An electron in a layer with a Coulomb-like wall potential and an electric field: Temple and Lehmann bounds

In effective atomic units, H = −½ d²/dz² − 0.5/z + 5z acts in the 1D continuum region 0 < z < 2, with ψ = 0 on both walls. The electric force is 5, towards the left wall. Enclose E, the lowest level.

Bounds, including intermediate ones, are rounded outwards (lower ones down, upper ones up). Gaps and percentages come from the printed numbers.

If E < ρ ≤ E₂, the second level, then (H − E)(H − ρ) ≥ 0. That gives Temple's E ≥ ⟨H⟩ − variance/(ρ − ⟨H⟩) whenever ⟨H⟩ < ρ. The term 5z is at least 0. Removing the wall at z = 2 lowers every level, to the Coulomb level n = 2, so E₂ ≥ −0.5²/(2·2²) = −0.03125. A share 0.16 of the kinetic energy holds −0.5/z above its level n = 1, −0.125/0.16. The other 0.84 sees the empty cavity, whose second level exceeds 4.934, so E₂ ≥ 0.84·4.934 − 0.125/0.16 ≥ 3.363. The tangent 0.5/z ≤ (3/32)/z² + 2/3 turns the empty cavity's Bessel order 1/2 into 1/4. That function's second positive zero exceeds 5.906, so E₂ ≥ 5.906²/8 − 2/3 ≥ 3.693. For a higher floor, a polynomial with one node whose local energy Hψ/ψ is proved to exceed 9.34 shows that E₂ does too. Rounding down, take ρ = 9.3.

Put z = 2x and write ψ = f(x). On 0 < x < 1,
  Hf = [−x f″ − (2 − 80x²)f]/(8x).
The measure is dx, and f needs f(0) = 0 and f(1) = 0. The first three basis functions are
  f₁ = x − x²,  Hf₁ = (1/4)x + 10x² − 10x³
  f₂ = x² − x³,  Hf₂ = −1/4 + ½x + (1/4)x² + 10x³ − 10x⁴
  f₃ = x³ − x⁴,  Hf₃ = −(3/4)x + (5/4)x² + (1/4)x³ + 10x⁴ − 10x⁵
i, j | ⟨fᵢ, fⱼ⟩ | ⟨fᵢ, Hfⱼ⟩ | ⟨Hfᵢ, Hfⱼ⟩
1, 1 | 1/30 | 3/16 | 137/112
1, 2 | 1/60 | 181/1680 | 1115/1344
2, 2 | 1/105 | 121/1680 | 3293/5040
1, 3 | 1/105 | 19/280 | 11807/20160
2, 3 | 1/168 | 251/5040 | 5107/10080
3, 3 | 1/252 | 373/10080 | 47689/110880

Alone, f₁ has ⟨H⟩ = 45/8 ≈ 5.625 and variance 5.056. Subtracting 5.056/3.675 ≈ 1.376 gives E ≥ 4.24.
The 2×2 secular equation 56ε² − 840ε + 2677 = 0 has roots 4.5938 and 10.407 (rounded up), so E ≤ 4.5938. Lehmann's vector, which maximizes the Temple bound, is near
  f = 3f₁ − 2f₂ = 3x − 5x² + 2x³,
  Hf = 1/2 − (1/4)x + (59/2)x² − 50x³ + 20x⁴,
with ⟨H⟩ = 1147/232 ≈ 4.944 and variance 2.112. Subtracting 2.112/4.356 ≈ 0.485 gives E ≥ 4.459.
The 3×3 secular equation 24ε³ − 759ε² + 6949ε − 18102 = 0 has roots 4.5091, 9.4905 and 17.626 (rounded up), so E ≤ 4.5091. Lehmann's vector is near
  f = 3f₁ − f₂ − f₃ = 3x − 4x² + x⁴,
  Hf = 1/4 + x + (57/2)x² − (161/4)x³ + 10x⁵,
with ⟨H⟩ = 8493/1696 ≈ 5.008 and variance 2.346. Subtracting 2.346/4.292 ≈ 0.547 gives E ≥ 4.461.

More polynomials close the gap, which is given relative to Δ = E₂ − E ≈ 4.86:
functions | Ritz upper | Temple with Ritz's vector | Lehmann lower | gap/Δ | seconds
1 | 5.7 | 4.2 | 4.2 | 0.31 | 0.001
2 | 4.60 | 4.17 | 4.45 | 0.031 | 0.002
3 | 4.510 | 4.223 | 4.463 | 0.0097 | 0.003
4 | 4.497 | 4.356 | 4.483 | 0.0029 | 0.005
6 | 4.48747 | 4.48657 | 4.48719 | 5.8e-5 | 0.007
8 | 4.4874511 | 4.4874318 | 4.4874440 | 1.5e-6 | 0.01
11 | 4.4874508123 | 4.4874508062 | 4.4874508105 | 3.7e-10 | 0.02

The lower bound that each floor gives, with three functions:
floor | ρ | Lehmann
free atom | −0.03125 | no bound
shared kinetic energy | 3.363 | no bound
inverse-square tangent | 3.693 | no bound
local energy | 9.34 | 4.4691
At ρ = 9.3, raising the lower bound from 4.463 to 4.4874508105 closes 52% of the 3-function gap.

Local-energy bounds on the same level with ∂ψ/∂z = −σψ at z = 2:
σ | lower | upper
0 | 4.4662 | 4.4663
0.5 | 4.4692 | 4.4693
5 | 4.4795 | 4.4796
∞ (ψ = 0) | 4.4874 | 4.4875